The first electron miniband of a CdTe/CdMgTe superlattice with four layers in 10.2 nm

At zero in-plane momentum, an electron's envelope u(z) has H = −(d/dz) p (d/dz) + V, with p = (38.1/m) meV nm² for a relative mass m. These model layers repeat without end:

layer | material | d (nm) | V (meV) | m
1 | Cd0.7Mg0.3Te | 1.2 | 360 | 0.12
2 | CdTe | 4 | 0 | 0.1
3 | Cd0.7Mg0.3Te | 1.5 | 360 | 0.12
4 | CdTe | 3.5 | 0 | 0.1

Enclose miniband 1 for all Bloch vectors, in meV.

All bounds are rounded outwards (lower ones down, upper ones up). Widths, gaps and percentages come from the printed bounds.

A free (Neumann) cut lets u jump, so it can only lower the levels. A hard (Dirichlet) one forces u = 0, and can only raise them. Neither leaves any dependence on the Bloch vector. Cutting all four interfaces leaves boxes with levels V + p(jπ/d)², from j = 0 if free and j = 1 if hard. Here p ≈ 317.50, 381.00, 317.50, 381.00 and pπ²/d² ≈ 2176.1, 235.02, 1392.7, 306.96. Rounded outwards, the free levels start 0, 0 and the hard ones 236, 307.

Cutting through the middles of layers 1 and 3 leaves two wells.

between layers | lowest free levels ≥ | lowest hard levels ≤
1 and 3 | 65.7, 282.6 | 130.1, 523.2
3 and 1 | 75.7 | 158.2

Sorted, these put miniband 1 in [65.7, 130.1] and miniband 2 above 75.7, which doesn't separate them.

Each level is certified by a count. A layer's solution with end values u and w gives ⟨H − E⟩ = a(u² + w²) − 2buw, where q = √(|E − V|/p), a = pq cot qd and b = pq/sin qd (hyperbolic if E < V). Adding these forms gives an exact Schur complement, a cyclic matrix in which neighbouring interfaces couple by −b (the last by +b if u is antiperiodic). So the levels below E number Σ ⌊qd/π⌋, over layers with E > V, plus that matrix's negative pivots (Wittrick–Williams).

By Floquet theory the bottom of miniband 1 is the first periodic level. At E = 69.9, with p and q unrounded in the later columns:

layer | E − V | q | qd | a | b
1 | −290.1 | 0.9559 | 1.147 | 371.57 | 214.38
2 | 69.9 | 0.4283 | 1.713 | −23.42 | 164.86
3 | −290.1 | 0.9559 | 1.434 | 340.07 | 153.42
4 | 69.9 | 0.4283 | 1.499 | 11.71 | 163.61

From the interface before layer 1, the diagonal is 383.28, 348.15, 316.65, 351.78 and the corner entry −163.61. These rounded entries have pivots 383, 228, 198, 1.3, of the same signs as the exact ones, so the count is 0 + 0 = 0 and the bottom is above 69.9.

The top of miniband 1 is the first antiperiodic level. At E = 90.2:

layer | E − V | q | qd | a | b
1 | −269.8 | 0.9218 | 1.106 | 364.61 | 217.44
2 | 90.2 | 0.4866 | 1.946 | −73.07 | 199.26
3 | −269.8 | 0.9218 | 1.383 | 332.00 | 156.73
4 | 90.2 | 0.4866 | 1.703 | −24.65 | 187.01

From the interface before layer 1, the diagonal is 339.96, 291.54, 258.93, 307.35 and the corner entry 187.01. These rounded entries have pivots 340, 152, −1.5, 111, of the same signs as the exact ones, so the count is 0 + 1 = 1 and the top is below 90.2.

Bisecting on the same count gives the levels for each choice of cut:

cut at | bottom ≥ | top ≤ | excess over the last row's width | time
every interface | 0 | 236 | 1072% | –
every barrier | 65.7 | 130.1 | 220% | 0.2 s
middle of layer 1 only | 69.3 | 100.7 | 56% | 62 ms on average
middle of layer 2 only | 69.6 | 105.3 | 77% | –
middle of layer 3 only | 69.6 | 92.3 | 13% | –
middle of layer 4 only | 69.6 | 91.4 | 8.2% | –
no cut | 69.97 | 90.11 | – | 26 ms

The free cut in layer 1 loses about 0.67 at the bottom. Adding γu² just after it and subtracting γu² just before it changes nothing in the uncut crystal, but makes the bound 69.79 at γ = 13, 69.97 at γ = 27 and 69.21 at γ = 53 meV nm. These γ are chosen from the uncut crystal's edge state, as about half, once and twice its p(du/dz)/u ≈ 26.6 there.

With no cut, the bottom is also at most 69.98 and the top at least 90.10, so the width lies in [20.12, 20.14]. Miniband 2 starts in [106.73, 106.74], so the gap above lies in [16.62, 16.64].